Ground-state bootstrap of a soft mode with three components

On the whole of ℝ³, with ħ = 1, H = ½(p_x² + p_y² + p_z²) + V and
  V = −0.5(x² + y² + z²) + (x² + y² + z²)² − 0.25(x²y² + x²z² + y²z²) + (x + y + z) + 0.5xyz.
Bound the ground energy E₀ on both sides.

Bounds, including derived ones, are rounded outwards (lower ones down, upper ones up). Widths, growth factors and percentages come from the printed numbers, and keep two significant digits.

Expanded, V = x⁴ + 1.75x²y² + 1.75x²z² + y⁴ + 1.75y²z² + z⁴ + 0.5xyz − 0.5x² − 0.5y² − 0.5z² + x + y + z. The ground state is invariant under (y, z) → (z, y) and (x, y) → (y, x). The partial derivatives of V are
  V_x = 4x³ + 3.5xy² + 3.5xz² + 0.5yz − x + 1
  V_y = 3.5x²y + 4y³ + 3.5yz² + 0.5xz − y + 1
  V_z = 3.5x²z + 3.5y²z + 4z³ + 0.5xy − z + 1
Stationarity, ⟨[H, O]⟩ = 0, gives
  O = xp_x: ⟨p_x²⟩ = 4⟨x⁴⟩ + 3.5⟨x²y²⟩ + 3.5⟨x²z²⟩ + 0.5⟨xyz⟩ − ⟨x²⟩ + ⟨x⟩
  O = p_x: 4⟨x³⟩ + 3.5⟨xy²⟩ + 3.5⟨xz²⟩ + 0.5⟨yz⟩ − ⟨x⟩ + 1 = 0
So E₀ = ⟨ε⟩, with ε = 3x⁴ + 5.25x²y² + 5.25x²z² + 3y⁴ + 5.25y²z² + 3z⁴ + 1.25xyz − x² − y² − z² + 1.5x + 1.5y + 1.5z.

Every state has ⟨O†O⟩ ≥ 0, and the ground state also has ⟨O†[H, O]⟩ ≥ 0, as O cannot lower its energy. For O = ∂_x + W, with a polynomial W, these are ⟨P⟩ ≥ 0 and ⟨N⟩ ≥ 0, where
  P = xV_x + W² − W_x, N = ½V_xx − 2WV_x + 0.5|∇W|², and likewise in the other variables.

From below:
  O = ∂_x + 0.7 + 1.5x − 0.1y − 0.1z − 0.5x² − 0.4y² + 0.1yz − 0.4z²: P₁ = 4.25x⁴ + 3.9x²y² − 0.1x²yz + 3.9x²z² + 0.16y⁴ − 0.08y³z + 0.33y²z² − 0.08yz³ + 0.16z⁴ − 1.5x³ + 0.1x²y + 0.1x²z − 1.2xy² + 0.8xyz − 1.2xz² + 0.08y³ + 0.06y²z + 0.06yz² + 0.08z³ + 0.55x² − 0.3xy − 0.3xz − 0.55y² + 0.16yz − 0.55z² + 4.1x − 0.14y − 0.14z − 1.01
  O = ∂_y + 0.7 − 0.1x + 1.5y − 0.1z − 0.4x² + 0.1xz − 0.5y² − 0.4z²: P₂ = 0.16x⁴ − 0.08x³z + 3.9x²y² + 0.33x²z² − 0.1xy²z − 0.08xz³ + 4.25y⁴ + 3.9y²z² + 0.16z⁴ + 0.08x³ − 1.2x²y + 0.06x²z + 0.1xy² + 0.8xyz + 0.06xz² − 1.5y³ + 0.1y²z − 1.2yz² + 0.08z³ − 0.55x² − 0.3xy + 0.16xz + 0.55y² − 0.3yz − 0.55z² − 0.14x + 4.1y − 0.14z − 1.01
  O = ∂_z + 0.7 − 0.1x − 0.1y + 1.5z − 0.4x² + 0.1xy − 0.4y² − 0.5z²: P₃ = 0.16x⁴ − 0.08x³y + 0.33x²y² + 3.9x²z² − 0.08xy³ − 0.1xyz² + 0.16y⁴ + 3.9y²z² + 4.25z⁴ + 0.08x³ + 0.06x²y − 1.2x²z + 0.06xy² + 0.8xyz + 0.1xz² + 0.08y³ − 1.2y²z + 0.1yz² − 1.5z³ − 0.55x² + 0.16xy − 0.3xz − 0.55y² − 0.3yz + 0.55z² − 0.14x − 0.14y + 4.1z − 1.01
  ε − 0.5P₁ − 0.5P₂ − 0.5P₃ = 0.715x⁴ + 0.04x³y + 0.04x³z + 1.185x²y² + 0.05x²yz + 1.185x²z² + 0.04xy³ + 0.05xy²z + 0.05xyz² + 0.04xz³ + 0.715y⁴ + 0.04y³z + 1.185y²z² + 0.04yz³ + 0.715z⁴ + 0.67x³ + 0.52x²y + 0.52x²z + 0.52xy² + 0.05xyz + 0.52xz² + 0.67y³ + 0.52y²z + 0.52yz² + 0.67z³ − 0.725x² + 0.22xy + 0.22xz − 0.725y² + 0.22yz − 0.725z² − 0.41x − 0.41y − 0.41z + 1.515
This is 1.18 plus a sum of squares, whose exact Gram matrix has size 10.
Hence E₀ ≥ 1.18.

From above:
  O = ∂_x + 2.6x + 0.1y + 0.1z: N₄ = −20.8x⁴ − 0.8x³y − 0.8x³z − 18.2x²y² − 18.2x²z² − 0.7xy³ − 0.7xy²z − 0.7xyz² − 0.7xz³ − 2.6xyz − 0.1y²z − 0.1yz² + 11.2x² + 0.2xy + 0.2xz + 1.75y² + 1.75z² − 5.2x − 0.2y − 0.2z + 2.89
  O = ∂_y + 0.1x + 2.6y + 0.1z: N₅ = −0.7x³y − 18.2x²y² − 0.7x²yz − 0.8xy³ − 0.7xyz² − 20.8y⁴ − 0.8y³z − 18.2y²z² − 0.7yz³ − 0.1x²z − 2.6xyz − 0.1xz² + 1.75x² + 0.2xy + 11.2y² + 0.2yz + 1.75z² − 0.2x − 5.2y − 0.2z + 2.89
  O = ∂_z + 0.1x + 0.1y + 2.6z: N₆ = −0.7x³z − 0.7x²yz − 18.2x²z² − 0.7xy²z − 0.8xz³ − 0.7y³z − 18.2y²z² − 0.8yz³ − 20.8z⁴ − 0.1x²y − 0.1xy² − 2.6xyz + 1.75x² + 0.2xz + 1.75y² + 0.2yz + 11.2z² − 0.2x − 0.2y − 5.2z + 2.89
  −ε − 0.2N₄ − 0.2N₅ − 0.2N₆ + 0.2V_x + 0.2V_y + 0.2V_z = 1.16x⁴ + 0.3x³y + 0.3x³z + 2.03x²y² + 0.28x²yz + 2.03x²z² + 0.3xy³ + 0.28xy²z + 0.28xyz² + 0.3xz³ + 1.16y⁴ + 0.3y³z + 2.03y²z² + 0.3yz³ + 1.16z⁴ + 0.8x³ + 0.72x²y + 0.72x²z + 0.72xy² + 0.31xyz + 0.72xz² + 0.8y³ + 0.72y²z + 0.72yz² + 0.8z³ − 1.94x² + 0.02xy + 0.02xz − 1.94y² + 0.02yz − 1.94z² − 0.58x − 0.58y − 0.58z − 1.134
This is −2.3 plus a sum of squares, whose exact Gram matrix has size 10.
Hence E₀ ≤ 2.3.

Give weight 1 to x, y and z and weight 2 to each momentum. Both conditions, for all O up to a total weight, and stationarity, for products of two such O, form a semidefinite program in the moments. Its least and greatest ⟨H⟩ bound E₀, and its duals are checked exactly. The width between the bounds is relative to the zero-point energy, E₀ − min V ≈ 3.00.

constraints | free moments | lower | upper | width | seconds
⟨V⟩ with position moments only | 10 | −1.4351 | none | — | 0.02
weight 2, without ⟨O†[H, O]⟩ ≥ 0 | 9 | 1.22 | none | — | 0.03
weight 2 (13 operators) | 13 | 1.22 | 2.21 | 0.33 | 0.05
weight 3 (32 operators) | 34 | 1.5561 | 1.600 | 0.015 | 0.2
weight 4 (71 operators) | 62 | 1.562792 | 1.56322 | 1.4×10⁻⁴ | 2
weight 5 (140 operators) | 118 | 1.56281931 | 1.56281983 | 1.7×10⁻⁷ | 16

Trial states give E₀ ≤ 1.586 (Hartree product) and E₀ ≤ 1.56281938 (24 oscillator states a variable). The bootstrap's upper bound passes the first at weight 4.

With constraints left out at weight 4, each bound's distance from the opposite end of the best interval, [1.56281931, 1.56281938], grows by the factor in brackets:

restriction | lower | upper
no product of two momenta | 1.56263 (×6.9) | 1.56374 (×2.3)
no O above weight 2 mixes variables | 1.533 (×1100) | 1.67 (×270)
no O above weight 2 mixes three variables | 1.562779 (×1.5) | 1.56338 (×1.4)
⟨O†O⟩ only without momenta | 1.30 (×9600) | 1.581 (×45)
⟨O†O⟩ only to weight 3 | 1.5614 (×52) | 1.5704 (×19)

The same constraints bound other means. The further columns are uncertified.

mean of | certified at weight 4 | a loose optimum at weight 2, without ⟨O†[H, O]⟩ ≥ 0 | Hartree product state
x | [−0.26233, −0.26211] | −0.21 | −0.26
x² | [0.31181, 0.31193] | 0.33 | 0.31
xy | [0.06397, 0.06408] | 0.035 | 0.066
x⁴ | [0.25584, 0.25605] | 0.16 | 0.25
p_x² | [1.06157, 1.06193] | 0.87 | 1.06

The covariance of x and y is in [−0.00485, −0.00462], so they are anticorrelated. The variance of x is at least 0.242, so the dipole sum rule makes its polarizability at least 4 × 0.242² ≥ 0.234. A Gaussian with variances 0.23, 0.23 and 0.23, centred at (−0.25, −0.25, −0.25), gives E₀ ≤ 1.6297, above the best upper bound by 2.2% of the zero-point energy.